Bose–Hubbard model on the breathing kagome lattice at filling 2

Each site of the infinite breathing kagome lattice (up and down triangles share corners) holds any number of bosons, n = b†b. A site has 2 up bonds and 2 down bonds.
H = −Σ_up K_ij − ¼ Σ_down K_ij + Σ u_i, with K_ij = b_i†b_j + h.c. and u = 4n(n − 1).
Bound e, the lowest energy per site at mean density ⟨n⟩ = 2.

Bounds and percentage ranges are rounded outwards (lower ends down, upper ends up). Gaps and other percentages come from the printed numbers.

Anderson's bound writes H as a sum of overlapping cluster Hamiltonians h, each at least its lowest level. A chemical potential handles the density: replacing u by v = u − 8.2n shifts e by −16.4. Each h conserves N = Σ n, so small N can be diagonalized (levels at or near the minimum are rounded down, to certified floors). For the tail of large N, h is bounded by a sum of one-site floors, since ±K_ij ≤ n_i + n_j.
An up bond has h = −K₁₂ + 0.4(v₁ + v₂). On |2, 2⟩, |3, 1⟩, |4, 0⟩ (symmetrized) it is [−6.72, −2√3, 0; −2√3, −3.52, −2; 0, −2, 6.08]. For N = 0…4 the lowest levels are 0, −4.28, −7.521, −8.983, −9.0147. For whole n the floor is 1.6n² − 5.88n ≥ 2n − 9.36 on each end, so h ≥ 2N − 18.72, which is at least −8.72 from N = 5 on.
A down bond has 1/4 times the h of an up bond.
So e ≥ 16.4 − 9.0147 − 2.2537 ≥ 5.131.

For the star of bonds around a site, let h be 0.61u − 6.41n at the centre, plus the mean of 0.34u − 3.34n − K over its 2 up neighbours, plus the mean of 0.05u − 0.4n − 0.25K over its 2 down neighbours. For N = 0…13 the lowest levels are 0, −6.518, −9.115, −11.116, −12.637, −13.459, −13.88, −14.171, −14.377, −14.48, −14.4978, −14.422, −14.259, −14.007, and none is below −13.668 from there to N = 18. For whole n the floor is 2.44n² − 10.1n ≥ 0.7n − 11.84 on the centre, 0.68n² − 2.85n ≥ 0.7n − 4.53 on each of 2 tips and 0.1n² − 0.425n ≥ 0.7n − 3.15 on each of 2 tips, so h ≥ 0.7N − 27.2, which is at least −13.9 from N = 19 on. The stars add up to H with u replaced by u − 10.15n, so e ≥ 20.3 − 14.4978 ≥ 5.802.

Trial states bound e from above. The best Gutzwiller product of one-site states that was found has probabilities P(0), P(1), … ≈ 0.005, 0.200, 0.598, 0.185, 0.012, <0.001, … with |⟨b⟩| = 1.20. From its unrounded amplitudes, on-site energy 9.8267 and hopping −3.5746 give e ≤ 6.253. Products of clusters of 2 sites, holding 1/3 of the up bonds and 1/6 of the down bonds, give 6.197. Those of 3 sites, holding all the up bonds, give 6.007.

In the table, a cluster's bonds first have equal weights within a class, each with its share of its ends. Then each u, n and bond gets its own weight. The chemical potential is optimized for every entry. Sectors up to the listed N are certified one by one, on symmetric states, which hold the lowest level by Perron–Frobenius. A double star is a bond and every bond that touches it. A star's rim is the bonds among its tips. 'With all neighbours' adds every adjacent site, and all bonds among them. An asterisk means that the tail's floor is reached, so a higher N could do better. Gaps from the reweighted bounds to 6.007 are relative to T = 3.67, the size of the hopping energy in the cluster product.
clusters | sites | N ≤ | states in the largest sector | e ≥ (equal) | e ≥ (reweighted) | gap | seconds
bonds | 2, 2 | 24 | 13 | 5.131 | 5.131 | 24% | 0.2
triangles | 3, 3 | 9 | 12 | 5.551 | 5.551 | 12% | 0.07
stars | 5 | 18 | 2200 | 5.779 | 5.802 | 5.6% | 2
stars with their rims | 5 | 18 | 2200 | 5.750 | 5.813 | 5.3% | 2
double stars | 7, 7 | 20 | 36617 | 5.262* | 5.854* | 4.2% | 49
bonds with all neighbours | 7, 7 | 20 | 36617 | 5.790* | 5.862* | 4.0% | 44

For the bonds with all neighbours, leaving the weights of n, of u or of the bonds unoptimized gives 5.824, 5.822 or 5.807. With all weights free, also making equivalent sites agree on every P(n) up to n = 5 gives 5.869. Thus 5.869 ≤ e ≤ 6.007, and the Gutzwiller bound is too high by 6.7% to 11% of T.

With the hopping scaled by s, using reweighted stars with their rims:
s | e ≥ | Gutzwiller e ≤ | its largest |⟨b⟩|
1/4 | 7.879 | 8.000 | 0
1/2 | 7.442 | 7.775 | 0.92
3/4 | 6.709 | 7.096 | 1.12
5/4 | 4.833 | 5.324 | 1.24
3/2 | 3.802 | 4.340 | 1.27
2 | 1.647 | 2.266 | 1.30
As e is concave in s, the true hopping energy at s = 1 is at least (1.647 − 6.007)/1 = −4.36 and at most (6.007 − 7.442)/0.5 = −2.87.